A moment bootstrap for the t–J model on a chain with 7-rings and five sites per cell at n = 7/10

Spin-½ electrons move on an infinite one-dimensional lattice with sites A, B, C, D and E in each cell, and the operators c are projected so that no site is doubly occupied. Each cell's bonds, with the far end's cell offset in brackets, are of four types:
  α: A–D, C–D(1)
  β: A–E, C–E
  γ: B–E
  δ: A–C(1)
Coordination numbers are 3 for A, C and E, 1 for B, and 2 for D.

  H = Σ_bonds [−t T_ij + J(S_i·S_j − (1/4) n_i n_j)],

with T_ij = Σ_σ (c†_iσ c_jσ + h.c.), n_i = n_i↑ + n_i↓ and S_i the spin at i. Here t = −1 and J = 0.4. There are n = 7/10 electrons per site, or 7/2 per cell, and e is the ground-state energy per site. Which families of operators raise the lower bound on e most?

Bounds on e are rounded outwards (lower ones down, upper ones up). Gaps and percentages come from the rounded bounds.

For any operators O_a, the matrix ⟨O_a† O_b⟩ is positive semidefinite. The expectation values (moments) of a ground state averaged over the symmetries of H obey this. So the least energy of all symmetric moments that do, and that have the given density, is a lower bound, which a sum of squares certifies. Sites are named by position, so B1 is site B of cell 1. The equations of motion
  [c↑(A0), H] = [c↑(D0) + c↑(E0) + c↑(C1)] − 0.1 [n(D0) + n(E0) + n(C1)] c↑(A0) + 0.2([S(D0) + S(E0) + S(C1)]·σ c(A0))↑ − 0.5 n(A0) [c↑(D0) + c↑(E0) + c↑(C1)] + (S(A0)·σ [c(D0) + c(E0) + c(C1)])↑,
  [c↑(B0), H] = c↑(E0) − 0.1 n(E0) c↑(B0) + 0.2(S(E0)·σ c(B0))↑ − 0.5 n(B0) c↑(E0) + (S(B0)·σ c(E0))↑,
  [c↑(D1), H] = [c↑(C0) + c↑(A1)] − 0.1 [n(C0) + n(A1)] c↑(D1) + 0.2([S(C0) + S(A1)]·σ c(D1))↑ − 0.5 n(D1) [c↑(C0) + c↑(A1)] + (S(D1)·σ [c(C0) + c(A1)])↑
suggest which O to try, with σ the Pauli matrices.

Positive density matrices on single bonds, kept throughout, give e ≥ −0.9443. At that optimum the amplitudes g = ⟨c†_i↑ c_j↑⟩ around site A have Σg² = 0.171² + 0.180² + 0.201² ≈ 0.102, within Pauli's limit ⟨n↑⟩(1 − ⟨n↑⟩) = 0.299 × 0.701 ≈ 0.210. Operators are taken from windows: those of radius 0 to 3, counted in bonds, around the sites A0 E0 hold 2, 6, 11 and 17 sites. Taking as O every c_i and c†_i in the largest window gains nothing at this precision. That optimum has Σg² = 0.171² + 0.180² + 0.201² ≈ 0.102. The site is empty, spin up or spin down with probabilities 0.401, 0.2995 and 0.2995, and Cauchy–Schwarz limits Σg² to 0.401 × 0.2995 ≈ 0.120.

Upper bounds come from trial states. Uncorrelated sites, filled at random, have energy −0.0588. A Fermi sea with one fixed spin direction on each site (a net spin of 0.35 per site) gives e ≤ −0.5701. Matrix-product states of bond dimension 16, 40 and 100 give e ≤ −0.6497, −0.6696 and −0.6756. A gap is the distance from a lower bound to −0.6756, relative to the energy −0.0588 + 0.6756 = 0.6168 gained over the uncorrelated sites.

Each round now tries every remaining family and keeps the best. One-site operators fill the window of radius 2, and the others that of radius 1, which has 5 bonds. Here a pair i, j is a bond; l is two bonds from i; ñ_i = n_i − 2/3. Adjoints and all spin components are included. The 4-site ρ is the density matrix of the sites A0 D0 E0 C1, A0 B0 C0 E0 and C0 E0 A1 D1. A ground state also has ⟨[H, O]⟩ = 0, which is tried for number-conserving O of low degree whose equation needs no new moments. Each entry is the rise of the rounded lower bound, in percent of the distance 0.2687 from −0.9443 to the upper bound, and 0 stands for anything under 0.05.
family | new moments at first | round 1 | round 2 | round 3 | round 4 | round 5 | round 6
{n_i, S_i, c†_i c_j} | 144 | 46.7 | 0.5 | 1.7 | kept | kept | kept
c_i c_j | 18 | 0 | 0.7 | 0 | 0 | 0 | 0
ñ_i c_j | 125 | 25.3 | 1.8 | 0.7 | 0.3 | 0.3 | kept
S_i c_j | 146 | 68.0 | kept | kept | kept | kept | kept
S_i S_j | 22 | 0.7 | 0 | 0 | 0 | 0 | 0
ñ_i ñ_j | 14 | 0 | 0 | 0 | 0 | 0 | 0
c_i c_l | 38 | 0 | 0 | 0 | 0 | 0 | 0
S_i c_l | 226 | 0 | 2.0 | 1.5 | 0.9 | kept | kept
4-site ρ | 224 | 57.4 | 3.0 | kept | kept | kept | kept
⟨[H, O]⟩ = 0 | 0 | no equations | no equations | 0 | 0.1 | 0.1 | 0.3
Once S_i c_j is in, the gain from S_i c_l grows from 0% to 2.0%. Once 4-site ρ is in, the gain from {n_i, S_i, c†_i c_j} grows from 0.5% to 1.7%. Most of what 4-site ρ offered in round 1 is also supplied by S_i c_j. Most of what {n_i, S_i, c†_i c_j} offered in round 1 is also supplied by S_i c_j.

In the ladder each row adds to those above it. The last columns are some uncertified means at one optimum. Sums and limits use their unrounded values.
added | moments | largest matrix | seconds for this solve alone | lower bound | gap | T_ij on α | T_ij on β | S_i·S_j on β | T_ij on γ | T_ij on δ | Σg² | its Cauchy–Schwarz limit
bonds only | 16 | 2 | <0.1 | −0.9443 | 44% | −0.684 | −0.718 | −0.208 | −0.330 | −0.802 | 0.102 | 0.120
c_i | 59 | 17 | <0.1 | −0.9443 | 44% | −0.684 | −0.718 | −0.208 | −0.330 | −0.802 | 0.102 | 0.120
S_i c_j | 205 | 27 | <0.1 | −0.7615 | 14% | −0.584 | −0.504 | −0.137 | −0.495 | −0.524 | 0.054 | 0.114
4-site ρ | 394 | 27 | 0.2 | −0.7534 | 13% | −0.567 | −0.506 | −0.117 | −0.488 | −0.548 | 0.055 | 0.113
{n_i, S_i, c†_i c_j} | 492 | 27 | 0.3 | −0.7487 | 12% | −0.554 | −0.522 | −0.107 | −0.469 | −0.521 | 0.053 | 0.114
S_i c_l | 689 | 39 | 0.4 | −0.7462 | 11% | −0.559 | −0.520 | −0.101 | −0.461 | −0.522 | 0.053 | 0.114
ñ_i c_j | 832 | 49 | 0.7 | −0.7453 | 11% | −0.557 | −0.520 | −0.102 | −0.464 | −0.523 | 0.053 | 0.114
⟨[H, O]⟩ = 0 | 832 | 49 | 0.8 | −0.7445 | 11% | −0.561 | −0.525 | −0.098 | −0.440 | −0.524 | 0.054 | 0.115
all the others at once | 936 | 49 | 0.8 | −0.7444 | 11% | −0.561 | −0.526 | −0.098 | −0.440 | −0.524 | 0.054 | 0.115

From the bound −0.7445 after round 6, leaving out c_i costs 0.0225; S_i c_j costs 0.0127; 4-site ρ costs 0.0055; S_i c_l costs 0.0024; {n_i, S_i, c†_i c_j} costs 0.0021; ñ_i c_j costs 0.0013; ⟨[H, O]⟩ = 0 costs 0.0008.

The gap 0.0688 of the best bound splits among the terms of H by the difference of their uncertified means:
term | coefficient per site | mean in the bound | in the best trial state | part of the gap
T_ij on α bonds | 0.4 | −0.5608 | −0.4588 | 0.0408
S_i·S_j on α bonds | 0.16 | −0.1498 | −0.1819 | −0.0051
n_i n_j on α bonds | −0.04 | 0.3833 | 0.4341 | −0.0020
T_ij on β bonds | 0.4 | −0.5257 | −0.4822 | 0.0174
S_i·S_j on β bonds | 0.16 | −0.0979 | −0.0883 | 0.0015
T_ij on γ bonds | 0.2 | −0.4399 | −0.4893 | −0.0099
S_i·S_j on γ bonds | 0.08 | −0.2766 | −0.2323 | 0.0035
T_ij on δ bonds | 0.2 | −0.5239 | −0.4255 | 0.0197
S_i·S_j on δ bonds | 0.08 | −0.1059 | −0.0700 | 0.0029
Three smaller terms, not listed, make up −0.0002. These approximate parts add up to 0.0686.

Result: −0.7444 ≤ e ≤ −0.6756, a gap of 11%. The best mean-field energy found, −0.5701, is too high by 0.1055 to 0.1743.